Moment hierarchy for the transverse-field Ising ferromagnet on the columnar dimer square lattice, J = (−0.3, −0.2, −1), h = 1.2

Spins 1/2 with Pauli matrices X, Y, Z sit on the infinite columnar dimer square lattice. Its 2D cell has two sites (A1, A2), and A2(−1,0) is A2 shifted by (−1,0) cells. Each cell's four bonds form three symmetry classes:
class 1, J₁ = −0.3: A1–A2 (making dimers)
class 2, J₂ = −0.2: A1–A2(−1,0) (making dimers)
class 3, J₃ = −1: A1–A1(0,1), A2–A2(0,1) (making chains)
H = Σ J ZᵢZⱼ − h Σ Xᵢ counts each bond once, with h = 1.2. Bound the ground-state energy per site, e.

Bounds and proved ranges are rounded outwards (lower ends down, upper ends up), and a tiny safety margin can shift even round values. Gaps and percentages come from the printed numbers.

Let z₁, z₂, z₃ be the means of ⟨ZZ⟩ over each class and x that of ⟨X⟩ over the sites. Then e = −0.15 z₁ − 0.1 z₂ − z₃ − 1.2 x. A site's X term anticommutes with its half of its bonds, of norm 1.25. Their squares add, so e ≥ −√(1.2² + 1.25²) ≥ −1.7328.

Any state bounds e from above. These repeat a unit along the given cell vectors, perhaps with commuting or disjoint gates on top, so that interval arithmetic can evaluate them on the infinite lattice.
optimized unit | repeated by | e ≤
two unentangled spins | (1,0) (0,1) | −1.5379
two spins with 4 commuting gates exp(−iθSᶻSᶻ), one a bond, in local axes | (1,0) (0,1) | −1.5466
two 12-site clusters | (2,−2) (1,5) | −1.5464
one 16-site cluster joined by two 4-site gates | (2,−2) (1,3) | −1.5478

The matrix ⟨P†Q⟩ over any list of operators is positive semidefinite in every state. A ground state averaged over symmetries keeps its energy, so entries can be equated under translations and 4 point operations, and many vanish or coincide by spin symmetries and time reversal. Optimizing over the remaining entries, or moments, is a semidefinite program, whose dual certificate is verified in interval arithmetic. The list is centred on A1, with 1 included, and reach is the sum of an operator's sites' distances from the centre, in bonds. For example, with A1, A2, A2(−1,0), A1(0,1) as sites 0 to 3, the matrix's real part includes
P \ Q | Z₀ | Z₁ | Z₂ | Z₃ | iY₀
Z₀ | 1 | z₁ | z₂ | z₃ | x
Z₁ | z₁ | 1 | ⟨Z₁Z₂⟩ | ⟨Z₁Z₃⟩ | 0
Z₂ | z₂ | ⟨Z₁Z₂⟩ | 1 | ⟨Z₂Z₃⟩ | 0
Z₃ | z₃ | ⟨Z₁Z₃⟩ | ⟨Z₂Z₃⟩ | 1 | 0
iY₀ | x | 0 | 0 | 0 | 1

rung | operators added (how many) | moments | e ≥ | relative gap to −1.5478 | uncertified z₁, z₂, z₃, x | seconds
1 | X, Y, Z to reach 1 (15); H's own bond strings to reach 1 (4) | 29 | −1.6130 | 4.2% | 0.68, 0.67, 0.74, 0.59 | <0.1
2 | X, Y, Z to reach 2 (39); H's own bond strings to reach 3 (16) | 123 | −1.5830 | 2.3% | 0.69, 0.68, 0.75, 0.55 | <0.1
3 | other Pauli strings on bonds to reach 1 (32) | 246 | −1.5623 | 0.94% | 0.70, 0.69, 0.73, 0.55 | 0.1
4 | products of spins two steps apart to reach 2 (126) | 902 | −1.5553 | 0.48% | 0.70, 0.70, 0.73, 0.54 | 0.6
5 | three-spin products to reach 2 (162) | 1064 | −1.5532 | 0.35% | 0.70, 0.70, 0.73, 0.54 | 2
6 | X, Y, Z to reach 5 (183); other Pauli strings on bonds to reach 3 (128) | 6983 | −1.5501 | 0.15% | 0.72, 0.71, 0.74, 0.52 | 73
Three-spin products live on connected triples.

Starting from rung 5's −1.5532, each group of operators is either dropped or extended by one shell, and the extensions' gains were used to choose rung 6:
operators | e ≥ if dropped | next reach (how many) | moments | e ≥ if extended
X, Y, Z | −1.5533 | 3 (75) | 2161 | −1.5519
H's own bond strings | −1.5539 | 5 (36) | 1768 | −1.5531
other Pauli strings on bonds | −1.5535 | 3 (128) | 2858 | −1.5518
products of spins two steps apart | −1.5560 | not run | – | –
three-spin products | −1.5553 | not run | – | –
Dropping products of spins two steps apart costs most, 0.0028 or 52% of that rung's gap. Adding other Pauli strings on bonds gained 0.0207 at first, but only 0.0003 of that is lost by dropping them now.

Rung 6 raises the −1.7328 found by hand to −1.5501, with a separate certificate that isn't printed. So −1.5501 ≤ e ≤ −1.5478, which is 0.0099 to 0.0122 below the unentangled state's −1.5379. Quantum Monte Carlo on 960 sites at temperature 1/10 gives an uncertified −1.5490 ± 0.0004. Minimizing and maximizing a mean under rung 5 and e ≤ −1.5478 bounds it too.
symmetry-averaged mean | rung 6, uncertified | best trial state | proved range
z₁ | 0.718 | 0.727 | 0.597 to 0.788
z₂ | 0.713 | 0.720 | 0.577 to 0.786
z₃ | 0.744 | 0.750 | not run
x | 0.522 | 0.514 | 0.459 to 0.614
ZZ on A1–A2(0,1) (2 steps) | 0.714 | not run | 0.592 to 0.785
ZZ on A1–A2(−1,1) (2 steps) | 0.711 | not run | 0.575 to 0.784
ZZ on A1–A1(1,1) (3 steps) | 0.707 | not run | 0.568 to 0.787
ZZ on A1–A2(0,2) (3 steps) | 0.711 | not run | not run
ZZ on A1–A1(1,2) (4 steps) | 0.707 | not run | not run

At other values of h, rung 5 and a state with commuting gates, its repeating unit and angles chosen afresh for each row, give these bounds, beside the rung's uncertified means:
h | e ≥ | e ≤ | relative gap | z₁ | z₂ | z₃ | x | ZZ on A1–A2(0,1)
0.45 | −1.2908 | −1.2906 | 0.015% | 0.97 | 0.97 | 0.97 | 0.18 | 0.97
0.7 | −1.3495 | −1.3490 | 0.037% | 0.92 | 0.92 | 0.92 | 0.29 | 0.92
0.95 | −1.4359 | −1.4340 | 0.13% | 0.83 | 0.83 | 0.84 | 0.40 | 0.83
1.45 | −1.7051 | −1.6900 | 0.89% | 0.52 | 0.51 | 0.59 | 0.68 | 0.51
1.7 | −1.8921 | −1.8654 | 1.4% | 0.33 | 0.30 | 0.44 | 0.81 | 0.31
2.2 | −2.3321 | −2.3147 | 0.75% | 0.14 | 0.10 | 0.27 | 0.92 | 0.11